Bose–Hubbard model on the body-centred cubic lattice at filling 2

Each site of the infinite body-centred cubic lattice holds any number of bosons, n = b†b. A site has 8 neighbours.
H = −Σ_⟨ij⟩ K_ij + Σ u_i, with K_ij = b_i†b_j + h.c. and u = 20n(n − 1).
Bound e, the lowest energy per site at mean density ⟨n⟩ = 2.

Bounds and percentage ranges are rounded outwards (lower ends down, upper ends up). Gaps and other percentages come from the printed numbers.

Anderson's bound writes H as a sum of overlapping cluster Hamiltonians h, each at least its lowest level. A chemical potential handles the density: replacing u by v = u − 44n shifts e by −88. Each h conserves N = Σ n, so small N can be diagonalized (levels at or near the minimum are rounded down, to certified floors). For the tail of large N, h is bounded by a sum of one-site floors, since ±K_ij ≤ n_i + n_j.
A bond has h = −K₁₂ + (1/8)(v₁ + v₂). On |2, 2⟩, |3, 1⟩, |4, 0⟩ (symmetrized) it is [−12, −2√3, 0; −2√3, −7, −2; 0, −2, 8]. For N = 0…4 the lowest levels are 0, −6.5, −11.702, −13.745, −13.8107. For whole n the floor is 2.5n² − 9n ≥ 3n − 14 on each end, so h ≥ 3N − 28, which is at least −13 from N = 5 on. So e ≥ 88 + 4 × (−13.8107) ≥ 32.757.

For the star of bonds around a site, let h be 0.57u − 31.9n at the centre, plus the mean of 0.43u − 22.1n − 4K over its 8 neighbours. For N = 0…20 the lowest levels are 0, −31.968, −41.587, −45.13, −48.472, −51.649, −54.673, −57.548, −60.26, −62.783, −65.045, −66.773, −68.176, −69.329, −70.262, −70.987, −71.496, −71.7683, −71.759, −71.408, −70.747, and none is below −69.815 from there to N = 27. For whole n the floor is 11.4n² − 47.3n ≥ 3n − 55 on the centre and 1.075n² − 4.3375n ≥ 3n − 12.3375 on each of 8 tips, so h ≥ 3N − 153.7, which is at least −69.7 from N = 28 on. The stars add up to H with u replaced by u − 54n, so e ≥ 108 − 71.7683 ≥ 36.231.

Trial states bound e from above. The best Gutzwiller product of one-site states that was found has probabilities P(0), P(1), … ≈ 0.001, 0.144, 0.712, 0.139, 0.004, <0.001, … with |⟨b⟩| = 1.06. From its unrounded amplitudes, on-site energy 46.101 and hopping −8.983 give e ≤ 37.118. Products of clusters of 2 sites, holding 1/8 of the bonds, give 37.087. Those of 4 sites, holding 1/4 of the bonds, give 37.055.

In the table, a cluster's bonds first have equal weights within a class, each with its share of its ends. Then each u, n and bond gets its own weight. The chemical potential is optimized for every entry. Sectors up to the listed N are certified one by one, on symmetric states, which hold the lowest level by Perron–Frobenius. Gaps from the reweighted bounds to 37.055 are relative to T = 9.00, the size of the hopping energy in the cluster product.
clusters | sites | N ≤ | states in the largest sector | e ≥ (equal) | e ≥ (reweighted) | gap | seconds
bonds | 2 | 24 | 13 | 32.757 | 32.757 | 48% | 0.09
4-rings | 4, 4 | 12 | 72 | 34.832 | 34.832 | 25% | 0.2
stars | 9 | 31 | 18083 | 36.201 | 36.241 | 9.0% | 14

Once averaged over the lattice's symmetries, a state has the same ⟨n⟩, ⟨u⟩ and ⟨K⟩ throughout each class, and reweighting exploits that. The optimum of the equally weighted stars has these uncertified averages:
part | averages | its best share of the class's u or K
α: 1 site of degree 8 | ⟨n⟩ = 2.00, ⟨u⟩ = 46.00 | 0.57
β: 8 sites of degree 1 | ⟨n⟩ = 2.00, ⟨u⟩ = 44.91 | 0.43
8 bonds α–β | ⟨K⟩ = 2.31 | 1.00
After reweighting, ⟨u⟩ = 45.56 on sites and ⟨K⟩ = 2.33 on bonds. Leaving the weights of n or of u unoptimized gives 36.213 or 36.201. With all weights free, also making equivalent sites agree on every P(n) up to n = 5 adds nothing visible. At the reweighted optimum (36.241) the 9-site cluster has N = 18, and P(n) ≈ 0.001, 0.132, 0.736, 0.128, 0.003, <0.001, … on a site of degree 8, against 0.001, 0.143, 0.714, 0.138, 0.004, <0.001, … in the cluster product. Thus 36.241 ≤ e ≤ 37.055, and the Gutzwiller bound is too high by 0.70% to 9.8% of T.

With the hopping scaled by s, using reweighted 4-rings:
s | e ≥ | Gutzwiller e ≤ | its largest |⟨b⟩|
1/4 | 39.695 | 40.000 | 0
1/2 | 38.735 | 40.000 | 0
3/4 | 37.080 | 39.078 | 0.89
5/4 | 32.169 | 34.683 | 1.14
3/2 | 29.239 | 31.971 | 1.19
2 | 22.896 | 26.038 | 1.24
As e is concave in s, the true hopping energy at s = 1 is at least (22.896 − 37.055)/1 = −14.159 and at most (37.055 − 39.695)/0.75 = −3.52.